Is the CCSD density matrix that of any state? Thionitrous acid (HSNO) with its H–S–N–O dihedral at 90°, (8e, 8o)

The model geometry is planar Cs, with these bond lengths in Å: N–S 1.87; N–O 1.16; S–H 1.35. Angles: O–N–S 116°, H–S–N 90°. Dihedral: H–S–N–O 180°. From there the two halves turn rigidly about N–S, until the dihedral H–S–N–O is 90°. H is the Coulomb Hamiltonian of 8 electrons in the 8 natural orbitals of a singlet CASSCF/cc-pVDZ solution, with 12 inner orbitals kept full. This finite model is defined by its integrals in double precision, and its lower bounds say nothing about the continuum.

Orbitals (main atomic weights):
1: σ(N–O); O 2p 39%, N 2p 27%, S 3p 18%
2: σ(S–H); S 3p 39%, H 1s 28%, O 2p 17%
3: σ(N–S); N 2p 50%, S 3p 45%
4: π(N–O); O 2p 57%, N 2p 41%
5: π*(N–O); N 2p 55%, O 2p 42%
6: σ*(N–S); S 3p 45%, N 2p 35%
7: σ*(S–H); H 1s 39%, S 3p 30%
8: σ*(N–O); N 2p 30%, O 2p 22%, H 1s 12%

The determinant Φ with occupations |22220000⟩ lies at −527.3125 hartree. E is H's lowest singlet eigenvalue, in millihartree (mEh) from there, and −E will be called the correlation energy. Which positivity conditions do the CCSD moments break, and does that take the CCSD energy below E?

Energy bounds are rounded outwards (lower ones down, upper ones up), and the Hartree–Fock, MP2, CCSD and CCSD(T) energies towards E. The bounds' gaps, and the percentages that follow, come from the printed numbers.

⟨H⟩ is linear in the one- and two-electron density matrices (the moments), so its minimum under conditions that every state obeys is a lower bound, here certified in interval arithmetic. The minimizing moments are called the optimum. With annihilators a, occupations n = a†a and their total N, ⟨B†B⟩ ≥ 0 for any linear combination B of monomials aa (D), a†a† (Q) or a†a (G). For aaa (T1) or a†aa (T2), the three-electron terms cancel in ⟨B†B + BB†⟩ ≥ 0. The moments are spin-invariant, and obey the sum rules ⟨X(N − 8)⟩ = ⟨XS_z⟩ = 0 for X = 1 or a†a.

Full CI (1,764 singlet functions) gives a state Ψ with the leading weights |22220000⟩ 0.912, |22202000⟩ 0.031, |22020200⟩ 0.021, |12211001⟩ 0.0057, |11220011⟩ 0.0039, |20220020⟩ 0.0033. Ψ proves E ≤ −141.185 and is numerically exact, so a lower bound's gap to that is its own slack. MP2, CCSD (iterated from the CISD amplitudes) and CCSD(T) are floating-point values for the same H, on the restricted Hartree–Fock solution that Φ relaxes to. Its HOMO–LUMO gap is 0.76 hartree. In mEh from Φ, it lies at −0.221, MP2 at −114.522, CCSD at −140.060 and CCSD(T) at −140.495.

The CCSD moments are symmetrized matrix elements between its left (Λ) and right states. They obey the sum rules and give its energy, but since the two states differ, squares need not be positive. Like the optima, they are uncertified. In this selection, n with no arrow counts both spins, and S is an orbital's spin.
rounded mean of | Ψ | CCSD | DQG+T1+T2 | DQG
n₁ | 1.976 | 1.977 | 1.976 | 1.974
n₂ | 1.976 | 1.976 | 1.976 | 1.974
n₃ | 1.947 | 1.948 | 1.947 | 1.939
n₄ | 1.919 | 1.922 | 1.919 | 1.910
n₅ | 0.081 | 0.079 | 0.082 | 0.091
n₆ | 0.053 | 0.052 | 0.054 | 0.061
n₇ | 0.024 | 0.024 | 0.024 | 0.026
n₈ | 0.023 | 0.023 | 0.024 | 0.025
a†₅↑a†₅↓a₄↓a₄↑ | −0.175 | −0.173 | −0.175 | −0.186
a†₆↑a†₆↓a₃↓a₃↑ | −0.148 | −0.148 | −0.148 | −0.155
a†₇↑a†₇↓a₂↓a₂↑ | −0.059 | −0.059 | −0.059 | −0.059
S₄·S₅ | −0.009 | −0.008 | −0.008 | −0.007
S₁·S₂ | −0.005 | −0.005 | −0.005 | −0.005

An eigenvalue is the least value of a condition's mean square over B with coefficients of norm 1. For the CCSD moments:
condition | eigenvalue | its operator B
D | −0.00015 | 0.78 a₅↓a₅↑ − 0.54 a₆↓a₆↑ + 0.14 a₄↓a₄↑ − 0.12 a₈↓a₈↑ + …
Q | −0.00016 | 0.80 a†₄↑a†₄↓ − 0.48 a†₃↑a†₃↓ + 0.14 a†₅↑a†₅↓ + 0.12 a†₁↑a†₂↓ − 0.12 a†₁↓a†₂↑ + …
G | −0.00021 | 0.49 a†₄↑a₅↑ − 0.49 a†₄↓a₅↓ + 0.47 a†₃↑a₆↑ − 0.47 a†₃↓a₆↓ + …
T1 | above −10⁻⁵ | –
T2 | −0.00026 | 0.47 n₅↑a₄↑ + 0.36 n₅↓a₄↑ − 0.35 n₄↓a₄↑ − 0.24 a†₄↓a₅↓a₅↑ − 0.22 a†₈↑a₅↑a₁↑ + …

CCSD violates D, for example on orbitals 1 [σ(N–O)], 2 [σ(S–H)], 4 [π(N–O)], 5 [π*(N–O)] and 8 [σ*(N–O)]. Take B₁ = a₄↑a₁↑, B₂ = a₄↑a₂↑ and B₃ = a₈↑a₅↑.
rounded mean of | Ψ | CCSD
B₁†B₁ = n₁↑n₄↑ | 0.949647 | 0.950476
B₂†B₂ = n₂↑n₄↑ | 0.948623 | 0.949426
B₃†B₃ = n₅↑n₈↑ | 0.001905 | 0.001277
B₁†B₂ = n₄↑a†₁↑a₂↑ | −0.000890 | −0.000897
B₁†B₃ = a†₁↑a†₄↑a₈↑a₅↑ | −0.028989 | −0.028282
B₂†B₃ = a†₂↑a†₄↑a₈↑a₅↑ | 0.021020 | 0.020533
For B = 3B₁ − 2B₂ + 96B₃, the last column gives ⟨B†B⟩ = 9×0.950476 + 4×0.949426 + 9216×0.001277 + 12×0.000897 − 576×0.028282 − 384×0.020533 = −0.043520, against 5.139131 in Ψ.

CCSD violates Q, for example on orbitals 3 [σ(N–S)], 4 [π(N–O)], 5 [π*(N–O)] and 6 [σ*(N–S)]. Take B₁ = a†₅↑a†₆↓, B₂ = a†₅↓a†₆↑ and B₃ = a†₃↑a†₄↓.
rounded mean of | Ψ | CCSD
B₁†B₁ = (1−n₅↑)(1−n₆↓) = 1 − n₅↑ − n₆↓ + n₅↑n₆↓ | 0.935553 | 0.935913
B₂†B₂ = (1−n₅↓)(1−n₆↑) = 1 − n₅↓ − n₆↑ + n₅↓n₆↑ | 0.935553 | 0.935913
B₃†B₃ = (1−n₃↑)(1−n₄↓) = 1 − n₃↑ − n₄↓ + n₃↑n₄↓ | 0.002402 | 0.001277
B₁†B₂ = a₆↓a₅↑a†₅↓a†₆↑ = a†₅↓a†₆↑a₆↓a₅↑ | −0.001324 | −0.001376
B₁†B₃ = a₆↓a₅↑a†₃↑a†₄↓ = a†₃↑a†₄↓a₆↓a₅↑ | 0.019829 | 0.020330
B₂†B₃ = a₆↑a₅↓a†₃↑a†₄↓ = a†₃↑a†₄↓a₆↑a₅↓ | −0.028977 | −0.028142
For B = 2B₁ − 3B₂ − 94B₃, the last column gives ⟨B†B⟩ = 4×0.935913 + 9×0.935913 + 8836×0.001277 + 12×0.001376 − 376×0.020330 − 564×0.028142 = −0.049215, against 9.603417 in Ψ.

CCSD violates G, for example on orbitals 3 [σ(N–S)], 4 [π(N–O)], 5 [π*(N–O)], 6 [σ*(N–S)] and 8 [σ*(N–O)]. Take B₁ = a†₅↑a₃↓, B₂ = a†₄↑a₈↓ and B₃ = a†₄↑a₆↓.
rounded mean of | Ψ | CCSD
B₁†B₁ = n₃↓(1−n₅↑) = n₃↓ − n₃↓n₅↑ | 0.935078 | 0.935407
B₂†B₂ = (1−n₄↑)n₈↓ = n₈↓ − n₄↑n₈↓ | 0.003517 | 0.002922
B₃†B₃ = (1−n₄↑)n₆↓ = n₆↓ − n₄↑n₆↓ | 0.002226 | 0.001061
B₁†B₂ = a†₃↓a₅↑a†₄↑a₈↓ = a†₃↓a†₄↑a₈↓a₅↑ | 0.005549 | 0.005283
B₁†B₃ = a†₃↓a₅↑a†₄↑a₆↓ = a†₃↓a†₄↑a₆↓a₅↑ | −0.028977 | −0.028142
B₂†B₃ = (1 − n₄↑)a†₈↓a₆↓ | 0.000646 | 0.000638
For B = B₁ − 9B₂ + 31B₃, the last column gives ⟨B†B⟩ = 0.935407 + 81×0.002922 + 961×0.001061 − 18×0.005283 − 62×0.028142 − 558×0.000638 = −0.004192, against 1.102217 in Ψ.

The lower bounds L are:
conditions | L | gap over −E | seconds
DQ | −936.715 | 563% | 0.6
DQG | −150.683 | 6.7% | 0.8
DQG+T1 | −144.214 | 2.1% | 1.9
DQG+T1+T2 | −141.665 | 0.34% | 20
Each comes with an identity ⟨H⟩ − L = a sum of squares, which holds for any moments that obey the sum rules. Split by condition, the certificates found give, in mEh:
certificate | moments | D | Q | G | T1 | T2 | rounding | ⟨H⟩ − L
DQ | Ψ | 452.561 | 342.967 | – | – | – | 0.002 | 795.530
DQ | CCSD | 452.959 | 343.695 | – | – | – | 0.001 | 796.655
DQG | Ψ | 1.216 | 0.592 | 7.689 | – | – | 0.001 | 9.498
DQG | CCSD | 1.144 | 0.557 | 8.922 | – | – | 0.000 | 10.623
DQG+T1 | Ψ | 0.145 | 0.068 | 1.989 | 0.826 | – | 0.001 | 3.029
DQG+T1 | CCSD | 0.001 | 0.000 | 3.314 | 0.839 | – | 0.000 | 4.154
DQG+T1+T2 | Ψ | 0.003 | 0.003 | 0.265 | 0.004 | 0.204 | 0.001 | 0.480
DQG+T1+T2 | CCSD | 0.005 | 0.002 | 0.815 | 0.006 | 0.777 | 0.000 | 1.605

CCSD is at least 1.125 mEh above E (about 0.80% of −E), although no state has its moments. CCSD(T) is at least 0.690 mEh above E (about 0.49% of −E). MP2 is at least 26.663 mEh above E (about 19% of −E).